Lower bounds from spin-reflection positivity for an acyclic C₉H₁₁ radical in the Hubbard model

The molecule is C₉H₁₁, with the SMILES [CH2]C(=C)C(=C)C(=C)C=C. Its nine carbons, numbered in that order, have one π orbital each, and the eight bonds are 1–2–3, 4–5, 6–7, 8–9, 2–4, 4–6 and 6–8. The Hamiltonian is H = −t Σ hᵢⱼ + U Σ nᵢ↑nᵢ↓, where hᵢⱼ = Σσ (c†ᵢσ cⱼσ + h.c.) hops along a bond. Here t = 1 and U = 6, so energies are in units of t.

E(M) is the lowest energy of this finite lattice model with nine π electrons and Sᶻ = M, that is, with total spin at least M. We certify these energies and the spin gap.

Bounds are rounded outwards (lower ones down, upper ones up), unless marked ≈. Differences and percentages come from the printed numbers.

Atoms 1, 3, 4, 7 and 8 form one sublattice, against four in the other, and we start from half the difference, M = 1/2. Exchange particles and holes for the down spins, with a sign on one sublattice. A state becomes a 126×126 matrix W, indexed by the occupations a of five up electrons and b of five down holes. H acts as L(W) = TW + WT + D∘W, where T is the spinless hopping, ∘ multiplies entries, and D(a, b) = 30 − 6a·b. The cross term is minus a Gram matrix.

Replacing a Hermitian W by |W| can't raise that term and changes no other, so some lowest state has W₀ ⪰ 0 (Lieb). If W ≻ 0 and L(W) ⪰ eW, then E(1/2) tr(W₀W) = tr(W₀L(W)) ≥ e tr(W₀W). This matrix form of Barta's bound needs only 126×126 factorizations for 15,876 amplitudes. The Hückel levels are ±2.165, ±1.528, ±0.854, ±0.501 and 0. W = 1 has L(W) = 2T, so the lowest five give e ≈ 2×(−5.048) = −10.096. The best determinant found gives −2.57445 and a converged Lanczos vector −3.37224. Errors below are measured from the latter, as shares of the correlation energy between the two, 0.79779.

The matrix exp(−βT) is a projected spin-density-wave state, and multiplying its entries by exp(−gD), a Gutzwiller factor, keeps it positive. With tr W² = 1 and δ = 10⁻⁷ added to the diagonal, the largest e and the Rayleigh quotient bracket E(1/2) (a dash is below −100):

β | g = 0 | g = 0.05 | g = 0.1 | g = 0.2 | g = 0.3
0.15 | [−6.4, −2.0] | [−7.2, −1.6] | [−7.9, −1.2] | [−8.8, −0.7] | [−9.4, −0.4]
0.3 | [−4.8, −2.76] | [−5.1, −2.54] | [−6.1, −2.1] | [−7.7, −1.3] | [−8.7, −0.8]
0.4 | [−14, −2.74] | [−4.16, −2.82] | [−5.2, −2.55] | [−7.1, −1.7] | [−8.3, −1.0]
0.7 | [−67, −1.6] | [−16, −2.72] | [−4.6, −3.03] | [−5.6, −2.47] | [−7.3, −1.5]
1.5 | [–, 0.9] | [−40, −1.2] | [−14, −2.57] | [−5.6, −3.04] | [−6.2, −2.2]
3 | [–, 2.3] | [−55, −0.2] | [−23, −1.9] | [−9.5, −3.01] | [−7.4, −2.40]

The best lower bound here, at β = 0.4 and g = 0.05, errs by 99%, and the best upper bound, at β = 1.5 and g = 0.2, by 42%. Lanczos vectors grown from W = 1 needn't be positive, so δ is tuned for their lower bounds.

steps | least eigenvalue of W | δ | E(1/2) ≥ | error | E(1/2) ≤ | error
4 | 6×10⁻⁴ | 0.1 | −4.94 | 197% | −2.879 | 62%
8 | −0.02 | 0.1 | −5.13 | 220% | −3.236 | 17%
12 | −0.008 | 0.1 | −6.41 | 381% | −3.327 | 5.7%
16 | −0.008 | 0.1 | −6.96 | 450% | −3.358 | 1.8%
24 | −0.001 | 0.01 | −6.46 | 387% | −3.37206 | 0.023%
32 | 6×10⁻⁵ | 10⁻⁴ | −3.50 | 16% | −3.37223 | 0.0013%

After 112 Lanczos steps, W's eigenvalues begin 0.613, 0.386, 0.299, 0.247 and 0.227. With δ = 10⁻⁹ it proves −3.37225 ≤ E(1/2) ≤ −3.37224, in 0.3 s. Other sectors go the same way.

M | size of W | free electrons | E(M) ≥ | E(M) ≤ | E(M) − E(M − 1)
1/2 | 126 | −10.096 | −3.3723 | −3.3722 | –
3/2 | 84 | −9.094 | −3.0415 | −3.0414 | [0.3307, 0.3309]
5/2 | 36 | −7.386 | −2.5240 | −2.5239 | [0.5174, 0.5176]
7/2 | 9 | −4.330 | −1.4709 | −1.4708 | [1.0530, 1.0532]
9/2 | 1 | 0.000 | 0.0000 | 0.0000 | [1.4708, 1.4709]

So the ground state is a doublet, and the lowest state of higher spin is 0.3307 to 0.3309 above it, against 1.002 for free electrons.